13 + 8 unequal charges on the sphere S² with the Riesz repulsion 1/r²

21 classical particles lie on the unit sphere in ℝ³: 13 of kind A with charge q = 1 and 8 of kind B with charge q = 2. A pair at chord distance r has the energy qq′ times 1/r². Enclose the lowest total energy E₀.

Bounds are rounded outwards (lower ones down, upper ones up). Unless stated otherwise, gaps come from the printed bounds.

With t = x·y = 1 − r²/2, two unit charges have f(t) = 1/(2 − 2t). The zonal polynomials of S² are P₁ = t, P₂ = (3t² − 1)/2, P₃ = (5t³ − 3t)/2, P₄ = (35t⁴ − 30t² + 3)/8, … By the addition theorem, Σ_ij z_i z_j P_k(t_ij) ≥ 0 for any weights z.

First take z = q. Then any h = Σ c_k P_k ≤ f with c₁, c₂, … ≥ 0 gives E₀ ≥ [841c₀ − 45h(1)]/2, as Σq = 29 and Σq² = 45. That is the Delsarte–Yudin problem for M = 841/45 ≈ 18.689 equal particles. If their low multipoles vanished, a particle's partners would have Σ t^j = M⟨t^j⟩ − 1, with the uniform average ⟨t^j⟩, that is −1, 5.2296, −1, 2.7378, −1, 1.6698, … The best h of degree m touches f at the nodes t of their Gauss or Radau rule, with weights w, and proves 22.5 Σ w f. The table uses the unrounded t and w.
m | t (w) | f(t) | lower bound
1 | −0.057 (17.69) | 0.4732 | 188.3
2 | −1 (4.37), 0.253 (13.31) | 0.2500, 0.6697 | 225.2
3 | −0.609 (8.66), 0.473 (9.03) | 0.3108, 0.9485 | 253.2
4 | −1 (1.88), −0.354 (8.76), 0.565 (7.05) | 0.2500, 0.3693, 1.149 | 265.6
5 | −0.805 (4.5), −0.124 (7.47), 0.620 (5.72) | 0.2770, 0.4448, 1.315 | 272.12
6 | −1 (0.85), −0.679 (4.82), −0.039 (6.68), 0.634 (5.34) | 0.2500, 0.2978, 0.4812, 1.366 | 273.48

A single h touches f at the same t for all pairs, whatever their charges. Instead give pairs of the kinds a and b their own h_ab = c_ab + Σ G_k[a, b] P_k ≤ f. If the matrices G_k are positive semidefinite, each multipole term T_k = ½ Σ_ij q_i q_j G_k[a_i, a_j] P_k(t_ij) is nonnegative, and E is a constant plus Σ_pairs qq′(f − h_ab) + Σ T_k. A certificate of degree 4, checked in interval arithmetic, is
h_AA = 0.8273 + 1.17 P₁ + 0.94 P₂ + 0.606 P₃ + 0.258 P₄
h_AB = 0.8089 + 1.07 P₁ + 0.805 P₂ + 0.463 P₃ + 0.169 P₄
h_BB = 0.7839 + 0.979 P₁ + 0.69 P₂ + 0.356 P₃ + 0.111 P₄
The G_k pass an exact positivity test, with determinants 0.00053, 0.00058, 0.0014, 7.7×10⁻⁵. The constant is qq′c_ab for each pair, less ½q² Σ_k G_k[a, a] for each particle:
E₀ ≥ 78 × 0.8273 + 208 × 0.8089 + 112 × 0.7839 − 6.5 × 2.974 − 16 × 2.136 = 267.0704.

Semidefinite programs give the best certificates. The middle columns are the dual optimum's nearest shell with at least 0.05 partners, as t (partners), and are uncertified.
degree | A around A | A around B | B around B | lower bound | seconds
1 | −0.017 (12) | −0.053 (13) | −0.09 (7) | 188.4 | 0.08
2 | 0.308 (8.41) | 0.258 (10.33) | 0.205 (4.98) | 225.5 | 0.1
4 | 0.641 (5.05) | 0.57 (4.78) | 0.489 (3.18) | 267.1 | 0.2
6 | 0.741 (2.74) | 0.645 (4.27) | 0.526 (2.19) | 277.039 | 0.3
8 | 0.737 (2.12) | 0.655 (4.84) | 0.543 (1.38) | 277.589 | 0.4
13 | 0.737 (1.91) | 0.657 (5.04) | 0.557 (1.06) | 277.730 | 0.8
22 | 0.737 (1.92) | 0.657 (5.04) | 0.557 (1.06) | 277.731 | 1.4

The best of 800 numerical descents (point group C1) has its nearest pairs in these ranges (up to four in a row).
pairs | t (partners) | energy of all such pairs
A around A | 0.78 to 0.7 (2.46), 0.33 to 0.06 (3.08), −0.01 (0.15), −0.1 to −0.19 (2) | 57.948
A around B | 0.69 to 0.63 (4.25), 0.17 to −0.01 (3.5), −0.08 (0.13), −0.21 to −0.26 (1) | 155.396
B around B | 0.57 to 0.55 (1.75), 0.01 to −0.11 (2.5), −0.38 to −0.39 (0.75), −0.64 to −0.74 (1.5) | 64.659
So 277.731 ≤ E₀ ≤ 278.003. Relative to the upper bound, the gap is 1.6% with a single h of degree 6, and with matrices 32% at degree 1, 19% at 2, 3.9% at 4, 0.35% at 6, 0.15% at 8, 0.098% at 13 and 0.098% at 22.

From unrounded values, the last gap comes from f − h on AA pairs (25%), f − h on AB pairs (13%), T₂ (13%), T₃ (10%) and other terms, each no larger (39% in all). In the degree-22 certificate, the top eigenvectors of G₁, G₂, …, times the charges, weight a B 1.75, 1.6, 1.43, 1.21, 0.93, 0.56, −0.0008 times as much as an A, against the charge ratio 2.